Certified correlations of a spin-½ Heisenberg strip with four sites, one triangle and one hexagon per cell

Each cell n ∈ ℤ has spins aₙ, bₙ, cₙ and dₙ of length ½ (ħ = 1), and

H = Σₙ [aₙ·bₙ + aₙ·cₙ + 0.5 aₙ·aₙ₊₁ + bₙ·cₙ + cₙ·dₙ + dₙ·dₙ₊₁].

Bound the mean of O = dₙ·dₙ₊₁, averaged over n, in every ground state, and then other correlations.

Bounds, including those on probabilities, are rounded outwards (lower ones down, upper ones up). Widths and probabilities come from the printed bounds.

The spectrum of O runs from −0.75 to 0.25. A matrix-product state of bond dimension χ = 48 has energy at most U = −1.6607 per cell. A ground state of H is a trial state for H + tΣₙO, so if that operator's energy is at least L(t), then t⟨O⟩ ≥ L(t) − U.

For t = −1, that operator is the sum of the translates of

K = a₂·b₂ + a₂·c₂ + 0.5 a₂·a₃ + b₂·c₂ + c₂·d₂.

The cluster also holds d₁, which this operator leaves free but the sectors count. The sectors of K begin at −1.596 for total spin 0, −1.596 for 1, −0.911 for 2 and 1.125 for 3. So ⟨O⟩ ≤ (−1.596 + 1.6607)/(−1) ≤ −0.064.

Averaged over translations, any state's density matrix on the consecutive sites d₁, a₂, b₂, c₂, d₂, a₃, b₃, c₃, d₃, a₄, b₄ (written d₁…b₄) has equal marginals on its first and last seven spins. Minimizing the energy over all such matrices, at round values of t picked with hindsight from the optimization below, gives:

t | L(t) | ⟨O⟩
−1 | −1.543 | ≤ −0.117
−0.5 | −1.576 | ≤ −0.169
−0.2 | −1.6386 | ≤ −0.110
0.5 | −1.886 | ≥ −0.451
1 | −2.102 | ≥ −0.442
2 | −2.569 | ≥ −0.455

With t optimized for each side, and shown rounded, the interval closes as follows. Each row rests on separate certificates, which are not printed. At infinite t, H drops out, which leaves a bound on O alone, such as an end of its spectrum. Widths are fractions of the operator's spectral range.

best cluster tried of each length, by L(0) | L(0) | best t (lower, upper) | ⟨O⟩ | width | time
d₁…a₃ | −2.000 | ∞, −0.893 | −0.75 to −0.069 | 68% | 0.04 s
c₁…a₃ | −1.967 | ∞, −0.8806 | −0.75 to −0.070 | 68% | 0.05 s
a₁…d₂ | −1.966 | ∞, −0.93 | −0.75 to −0.078 | 67% | 0.09 s
d₁…d₃ | −1.791 | 14.3, −0.816 | −0.499 to −0.089 | 41% | 0.2 s
d₁…a₄ | −1.707 | 1.03, −0.50 | −0.453 to −0.156 | 30% | 0.5 s
d₁…b₄ | −1.698 | 0.83, −0.45 | −0.441 to −0.170 | 27% | 2 s

Without any U, d₁…b₄ allows −0.501 to 0.25; with U = −0.953 (χ = 1), −0.501 to 0.25; with U = −1.49999 (χ = 2), −0.501 to 0.037; with U = −1.575 (χ = 4), −0.492 to −0.034; with U = −1.642 (χ = 8), −0.459 to −0.133.

The same method bounds other means. The last two columns, from the density matrix that gives L(0) and from the trial state, are uncertified.

operator | spectral range | proved on d₁…b₄ | width | at L(0) | trial state
aₙ·bₙ | 1 | −0.737 to −0.028 | 71% | −0.473 | −0.583
aₙ·cₙ | 1 | −0.256 to 0.214 | 47% | 0.048 | 0.035
aₙ·aₙ₊₁ | 1 | −0.486 to −0.065 | 42% | −0.311 | −0.225
bₙ·cₙ | 1 | −0.638 to 0.117 | 76% | −0.285 | −0.170
cₙ·dₙ | 1 | −0.679 to −0.273 | 41% | −0.508 | −0.582
dₙ·dₙ₊₁ | 1 | −0.441 to −0.170 | 27% | −0.325 | −0.248
dₙ·aₙ₊₁ | 1 | −0.156 to 0.163 | 32% | 0.022 | 0.021
bₙ·dₙ | 1 | −0.107 to 0.233 | 34% | 0.128 | 0.086
cₙ·aₙ₊₁ | 1 | −0.217 to 0.134 | 35% | −0.030 | −0.023

These averages over n have consequences. The spins cₙ and dₙ are entangled for at least some n, as −0.273 < −0.25, the limit for separable states, and form a singlet with mean probability 52.3 to 92.9%. The signs of ⟨aₙ·cₙ⟩, ⟨bₙ·cₙ⟩, ⟨dₙ·aₙ₊₁⟩, ⟨bₙ·dₙ⟩ and ⟨cₙ·aₙ₊₁⟩ stay open.